Two-electron density-matrix bounds for the cyclopropyl radical (C₃H₅), (9e, 9o)

The model geometry is Cs, with these bond lengths in Å: C1–C2, C1–C3 1.47; C2–C3 1.53; C1–H1 1.08; C2–H2, C3–H5 1.09; C2–H3, C3–H4 1.09. Angles: H2–C2–C3 117°, H3–C2–C3 119°, H1–C1–C2 132°. Dihedrals: C1–C2–C3–H4 108°, H2–C2–C3–C1 109°, H1–C1–C2–C3 about −123°. H is the Coulomb Hamiltonian of 9 electrons in the 9 natural orbitals of a ²A′ CASSCF/cc-pVDZ solution, with 7 inner orbitals (5 a′, 2 a″) kept full. This finite model is defined by its integrals in double precision, and its lower bounds say nothing about the continuum.

Orbitals (Cs labels; main atomic weights):
1 (a′): σ(C–H); C2/C3 2p 28%, C2/C3 2s 25%, H2/H5 1s 25%
2 (a″): σ(C–H); C2/C3 2s 28%, C2/C3 2p 27%, H3/H4 1s 22%
3 (a′): σ(C–H); C2/C3 2p 61%, H3/H4 1s 20%
4 (a″): σ(C–H); C2/C3 2p 51%, H2/H5 1s 25%
5 (a′): on C1; C1 2p 82%, C1 2s 9%
6 (a′): σ*(C–H); C2/C3 2s 29%, H3/H4 1s 29%, H2/H5 1s 22%
7 (a″): σ*(C–C, C–H); H2/H3/H4/H5 1s 54%, C2/C3 2s 28%
8 (a′): σ*(C–H); C2/C3 2p 35%, H2/H5 1s 32%
9 (a″): σ*(C–H); C2/C3 2p 47%, H2/H5 1s 25%

The determinant Φ with occupations |222210000⟩ and unpaired spins up lies at −116.4204 hartree. E is H's lowest doublet eigenvalue, in millihartree (mEh) from there, and −E will be called the correlation energy. How closely does each positivity condition bound E, and what does it forbid?

Energy bounds are rounded outwards (lower ones down, upper ones up). The gaps and percentages that follow come from the printed numbers, and are rounded down where marked ≥.

⟨H⟩ is linear in the one- and two-electron density matrices (the moments), so its minimum under conditions that every state obeys is a lower bound, here certified in interval arithmetic. The minimizing moments are called the optimum. With annihilators a, occupations n = a†a and their total N, ⟨B†B⟩ ≥ 0 for any linear combination B of monomials aa (D), a†a† (Q) or a†a (G). For aaa (T1) or a†aa (T2), the three-electron terms cancel in ⟨B†B + BB†⟩ ≥ 0. With S_z = S = 1/2, the sum rules are ⟨X(N↑ − 5)⟩ = ⟨X(N↓ − 4)⟩ = ⟨XS₊⟩ = 0 for X = 1 or a†a. They fix 10 ↑↑, 20 ↑↓ and 6 ↓↓ electron pairs, and 6, 20 and 10 hole pairs. The 2,423 distinct moments fill blocks of these sizes.
operators | A′ | A″
D, Q, ΔS_z = 0 | 41 | 40
D, Q, ΔS_z = ±1 | 16 | 20
G, ΔS_z = 0 | 82 | 80
G, ΔS_z = ±1 | 41 | 40
T1, ΔS_z = ±1/2 | 160 | 164
T1, ΔS_z = ±3/2 | 40 | 44
T2, ΔS_z = ±1/2 | 525 | 528
T2, ΔS_z = ±3/2 | 160 | 164

H couples Φ by V = 119 mEh to a function with occupations |221110011⟩ that lies Δ = 2307 above it, so those two alone reach about Δ/2 − √(V² + Δ²/4) = −6.1. Full CI (4,420 ²A′ functions) gives a state Ψ with the leading weights |222210000⟩ 0.964, |221110011⟩ 0.0040, |112211100⟩ 0.0034, |212110101⟩ 0.0022, |122111001⟩ 0.0021, |122110110⟩ 0.0019 and occupations 1.984, 1.984, 1.982, 1.978, 1.000, 0.018, 0.018, 0.018, 0.017. Ψ proves E ≤ −68.4583 and is numerically exact, so a lower bound's gap to that is its own slack. Among cheaper upper bounds, CISD (233 functions) gives −66.61, CISDT (1,073 functions) gives −66.69 and CISDTQ (2,583 functions) gives −68.4397, with excitations counted by orbital occupations.

In the ladder, Pauli caps each spin orbital at one electron. An eigenvalue is the least value of a condition's mean square over B with coefficients of norm 1, and the last column has those below −10⁻⁵ of the next two conditions, at each optimum.
conditions | E ≥ | gap | gap over −E | seconds | eigenvalues
D | −5729 | 5660.5417 | 8269% | 4.2 | Q −3.4, G −16
D+Pauli | −4029 | 3960.5417 | 5785% | 4.2 | Q −1.0, G −6.6
DQ | −325 | 256.5417 | 375% | 4.2 | G −3.0, T1 −0.50
DG | −72.48 | 4.0217 | 5.9% | 5.6 | Q −0.015, T1 −0.015
DQG | −71.07 | 2.6117 | 3.8% | 6.1 | T1 −0.0025, T2 −0.0059
DQG+T1 | −69.003 | 0.5447 | 0.80% | 11 | T2 −0.0015
DQG+T2 | −68.4950 | 0.0367 | 0.054% | 77 | –
DQG+T1+T2 | −68.4947 | 0.0364 | 0.053% | 80 | –

D alone lets orbital 2 [σ(C–H)] hold 4.31 electrons, and Pauli closes 30% of the D gap.

The D+Pauli optimum violates Q, for example on orbitals 1, 4 [σ(C–H)]. For B = a†₁↑a†₄↑, B†B = (1−n₁↑)(1−n₄↑) = 1 − n₁↑ − n₄↑ + n₁↑n₄↑ has the rounded mean 0.000 in Ψ, but −0.981 in that optimum. In all, Q closes 94% of the D+Pauli gap. Imposing this inequality alone gives E ≥ −3996, or 0.9% of the gain from Q. All of Q on these 2 orbitals gives E ≥ −3899, or 3.5% of that gain.

The DQ optimum violates G, for example on orbitals 7 [σ*(C–C, C–H)] and 9 [σ*(C–H)]. For B = a†₉↑a₇↑, B†B = n₇↑(1−n₉↑) = n₇↑ − n₇↑n₉↑ has the mean 0.009 in Ψ, but −0.995 in that optimum. In all, G closes 99% of the DQ gap. Imposing this inequality alone gains next to nothing. All of G on these 2 orbitals gives E ≥ −322, or 1.2% of the gain from G.

The DG optimum violates Q, for example on orbitals 1, 2 [σ(C–H)]. Take B₁ = a†₂↑a†₂↓ and B₂ = a†₁↑a†₁↓.
rounded mean of | Ψ | DG
B₁†B₁ = (1−n₂↑)(1−n₂↓) = 1 − n₂↑ − n₂↓ + n₂↑n₂↓ | 0.0022 | 0.0006
B₂†B₂ = (1−n₁↑)(1−n₁↓) = 1 − n₁↑ − n₁↓ + n₁↑n₁↓ | 0.0021 | 0.0003
B₁†B₂ = a₂↓a₂↑a†₁↑a†₁↓ = a†₁↑a†₁↓a₂↓a₂↑ | 0.0021 | −0.0022
In the last column the cross term's size exceeds the Cauchy–Schwarz limit √(0.0006×0.0003) = 0.0004. For B = B₁ + B₂, ⟨B†B⟩ = 0.0006 + 0.0003 − 2×0.0022 = −0.0035, against 0.0085 in Ψ. In all, Q closes 35% of the DG gap. Imposing this 2×2 block alone gains next to nothing. All of Q on these 2 orbitals gains next to nothing.

The DQG optimum violates T1, for example on orbitals 2 [σ(C–H)], 6 [σ*(C–H)] and 7 [σ*(C–C, C–H)]. For B = a₇↓a₆↓a₂↓ (braces are anticommutators), {B†, B} = n₂↓n₆↓n₇↓ + (1−n₂↓)(1−n₆↓)(1−n₇↓) = 1 − n₂↓ − n₆↓ − n₇↓ + n₂↓n₆↓ + n₂↓n₇↓ + n₆↓n₇↓ has the mean 0.0020 in Ψ, but −0.0015 in that optimum. In all, T1 closes 79% of the DQG gap. Imposing this inequality alone gains next to nothing. All of T1 on these 3 orbitals gains next to nothing.

The DQG optimum violates T2, for example on orbitals 6 [σ*(C–H)], 7 [σ*(C–C, C–H)] and 8, 9 [σ*(C–H)]. Take B₁ = a†₆↑a₉↓a₇↓, B₂ = a†₇↑a₉↓a₆↓ and B₃ = a†₉↑a₉↓a₈↓.
rounded mean of | Ψ | DQG
{B₁†, B₁} = (1−n₆↑)n₇↓n₉↓ + n₆↑(1−n₇↓)(1−n₉↓) = n₆↑ − n₆↑n₇↓ − n₆↑n₉↓ + n₇↓n₉↓ | 0.0050 | 0.0054
{B₂†, B₂} = n₆↓(1−n₇↑)n₉↓ + (1−n₆↓)n₇↑(1−n₉↓) | 0.0049 | 0.0042
{B₃†, B₃} = n₈↓(1−n₉↑)n₉↓ + (1−n₈↓)n₉↑(1−n₉↓) | 0.0039 | 0.0010
{B₁†, B₂} = −[n₉↓ + (1−n₉↓)]a†₇↑a†₇↓a₆↓a₆↑ = −a†₇↑a†₇↓a₆↓a₆↑ | −0.0026 | −0.0027
{B₁†, B₃} = [n₉↓ + (1−n₉↓)]a†₇↓a†₉↑a₈↓a₆↑ = a†₇↓a†₉↑a₈↓a₆↑ | 0.0017 | 0.0015
{B₂†, B₃} = [n₉↓ + (1−n₉↓)]a†₆↓a†₉↑a₈↓a₇↑ = a†₆↓a†₉↑a₈↓a₇↑ | 0.0017 | 0.0015
For B = B₁ + B₂ − 2B₃, the last column gives ⟨B†B + BB†⟩ = 0.0054 + 0.0042 + 4×0.0010 − 2×0.0027 − 4×0.0015 − 4×0.0015 = −0.0038, against 0.0067 in Ψ. In all, T2 closes 99% of the DQG gap. Imposing this 3×3 block alone gains next to nothing. All of T2 on these 4 orbitals gives E ≥ −71.05, or 0.8% of the gain from T2.

T2 closes 93% of the DQG+T1 gap. Its eigenvalue −0.0015 at that optimum belongs to B = 0.26 a†₃↑a₄↓a₄↑ + 0.24 n₉↓a₃↓ + 0.24 a†₄↑a₄↓a₃↑ + 0.21 n₈↓a₃↓ − 0.20 a†₈↓a₉↓a₄↓ + …

The optima's moments, here and above, are uncertified. In this selection, n with no arrow counts both spins, and S is an orbital's spin.
rounded mean of | Ψ | DQG+T1+T2 | DQG+T1 | DQG | DQ
n₁ | 1.984 | 1.984 | 1.984 | 1.982 | 1.001
n₂ | 1.984 | 1.984 | 1.983 | 1.982 | 1.000
n₃ | 1.982 | 1.982 | 1.982 | 1.982 | 1.033
n₄ | 1.978 | 1.978 | 1.978 | 1.978 | 1.000
n₅ | 1.000 | 1.000 | 1.000 | 1.000 | 0.998
n₆, n₇ | 0.018 | 0.018 | 0.019 | 0.018 | 1.000
n₈ | 0.018 | 0.018 | 0.019 | 0.021 | 0.968
n₉ | 0.017 | 0.017 | 0.017 | 0.019 | 1.000
a†₉↑a†₉↓a₄↓a₄↑ | −0.035 | −0.035 | −0.034 | −0.033 | 0.000
a†₈↑a†₈↓a₄↓a₄↑ | −0.033 | −0.033 | −0.034 | −0.044 | 0.000
a†₈↑a†₈↓a₃↓a₃↑ | −0.033 | −0.033 | −0.033 | −0.039 | 0.000
S₃·S₄ | −0.004 | −0.004 | −0.003 | −0.004 | 0.000

So −68.4947 ≤ E ≤ −68.4583. CISD provably holds at least 66.61/71.07 ≥ 93.7% of the correlation energy by DQG, and 66.61/68.4947 ≥ 97.2% by DQG+T1+T2.